Bose–Hubbard model on the ruby lattice at filling 1

Each site of the infinite ruby lattice (the 3.4.6.4 tiling) holds any number of bosons, n = b†b. A site has 2 hexagon bonds and 2 triangle bonds.
H = −Σ_hexagon K_ij − ½ Σ_triangle K_ij + Σ u_i, with K_ij = b_i†b_j + h.c. and u = 2n(n − 1).
Bound e, the lowest energy per site at mean density ⟨n⟩ = 1.

Bounds and percentage ranges are rounded outwards (lower ends down, upper ends up). Gaps and other percentages come from the printed numbers.

Anderson's bound writes H as a sum of overlapping cluster Hamiltonians h, each at least its lowest level. Single bonds need no chemical potential here. Each h conserves N = Σ n, so small N can be diagonalized (levels at or near the minimum are rounded down, to certified floors). For the tail of large N, h is bounded by a sum of one-site floors, since ±K_ij ≤ n_i + n_j.
A hexagon bond has h = −K₁₂ + (1/3)(u₁ + u₂). On |1, 1⟩, |2, 0⟩ (symmetrized) it is [0, −2; −2, 4/3]. For N = 0…3 the lowest levels are 0, −1, −1.4416, −1.239. For whole n the floor is (2/3)n² − (5/3)n ≥ 0.6n − 28/15 on each end, so h ≥ 0.6N − 56/15, which is at least −1.3334 from N = 4 on.
A triangle bond has 1/2 times the h of a hexagon bond.
So e ≥ −1.4416 − 0.7208 ≥ −2.163.

For the star of bonds around a site, let h be 0.59u − 0.07n at the centre, plus the mean of 0.29u + 0.23n − K over its 2 hexagon neighbours, plus the mean of 0.12u + 0.19n − 0.5K over its 2 triangle neighbours. For N = 0…10 the lowest levels are 0, −0.775, −1.153, −1.361, −1.456, −1.459, −1.372, −1.197, −0.936, −0.59, −0.16. For whole n the floor is 1.18n² − 2.75n ≥ 0.33n − 1.9 on the centre, 0.29n² − 0.675n ≥ 0.33n − 0.85 on each of 2 tips and 0.12n² − 0.275n ≥ 0.33n − 0.735 on each of 2 tips, so h ≥ 0.33N − 5.07, which is at least −1.44 from N = 11 on. The stars add up to H with u replaced by u + 0.35n, so e ≥ −0.35 − 1.459 ≥ −1.809.

Trial states bound e from above. The best Gutzwiller product of one-site states that was found has probabilities P(0), P(1), … ≈ 0.239, 0.545, 0.195, 0.020, 0.001, <0.001, … with |⟨b⟩| = 0.94. From its unrounded amplitudes, on-site energy 1.048 and hopping −2.65 give e ≤ −1.602. Products of clusters of 2 sites, holding 1/2 of the hexagon bonds, give −1.624. Those of 3 sites, holding 2/3 of the hexagon bonds, give −1.633. Those of 4 sites, holding 2/3 of the hexagon bonds and 1/6 of the triangle bonds, give −1.635.

In the table, a cluster's bonds first have equal weights within a class, each with its share of its ends. Then each u, n and bond gets its own weight. The chemical potential is optimized for every entry. Sectors up to the listed N (lower for a row's smaller clusters) are certified one by one, on symmetric states, which hold the lowest level by Perron–Frobenius. A double star is a bond and every bond that touches it. A star's rim is the bonds among its tips. 'With all neighbours' adds every adjacent site, and all bonds among them. An asterisk means that the tail's floor is reached, so a higher N could do better. Gaps from the reweighted bounds to −1.635 are relative to T = 2.65, the size of the hopping energy in the cluster product.
clusters | sites | N ≤ | states in the largest sector | e ≥ (equal) | e ≥ (reweighted) | gap | seconds
bonds | 2, 2 | 24 | 13 | −2.163 | −2.163 | 20% | 0.2
triangles + hexagon bonds | 3, 2 | 7 | 8 | −2.093 | −2.087 | 17% | 0.09
4-rings | 4 | 8 | 45 | −1.889 | −1.889 | 9.6% | 0.05
stars | 5 | 10 | 336 | −1.815 | −1.809 | 6.6% | 0.4
stars with their rims | 5 | 10 | 336 | −1.831 | −1.809 | 6.6% | 0.4
double stars | 8, 7 | 19 | 108966 | −1.775 | −1.752 | 4.4% | 48
bonds with all neighbours | 8, 7 | 15 | 85272 | −1.776* | −1.757* | 4.6% | 33

Once averaged over the lattice's symmetries, a state has the same ⟨n⟩, ⟨u⟩ and ⟨K⟩ throughout each class, and reweighting exploits that. The optimum of the equally weighted double stars has these uncertified averages (leaving out a cluster whose bonds' best weights are nearly 0, where any missing share lies):
part | averages | its best share of the class's u or K
α: 2 sites of degree 4 | ⟨n⟩ = 1.00, ⟨u⟩ = 0.97 | 0.71
β: 2 sites of degree 1 | ⟨n⟩ = 1.01, ⟨u⟩ = 0.92 | 0.14
γ: 4 sites of degree 1 | ⟨n⟩ = 0.99, ⟨u⟩ = 0.86 | 0.14
1 hexagon bond α–α | ⟨K⟩ = 1.76 | 0.50
2 hexagon bonds α–β | ⟨K⟩ = 1.84 | 0.49
4 triangle bonds α–γ | ⟨K⟩ = 1.77 | 0.99
After reweighting, ⟨u⟩ = 0.95 on sites, ⟨K⟩ = 1.81 on hexagon bonds and ⟨K⟩ = 1.77 on triangle bonds. Leaving the weights of n, of u or of the bonds unoptimized gives −1.752, −1.770 or −1.771. With all weights free, also making equivalent sites agree on every P(n) up to n = 4 gives −1.751. Thus −1.751 ≤ e ≤ −1.635, and the Gutzwiller bound is too high by 1.2% to 5.7% of T.

With the hopping scaled by s, using reweighted stars:
s | e ≥ | Gutzwiller e ≤ | its largest |⟨b⟩|
1/4 | −0.115 | −0.004 | 0.37
1/2 | −0.542 | −0.379 | 0.83
3/4 | −1.145 | −0.958 | 0.91
5/4 | −2.501 | −2.277 | 0.96
3/2 | −3.209 | −2.971 | 0.97
2 | −4.650 | −4.391 | 0.98
As e is concave in s, the true hopping energy at s = 1 is at least (−4.65 + 1.635)/1 = −3.015 and at most (−1.635 + 0.542)/0.5 = −2.186.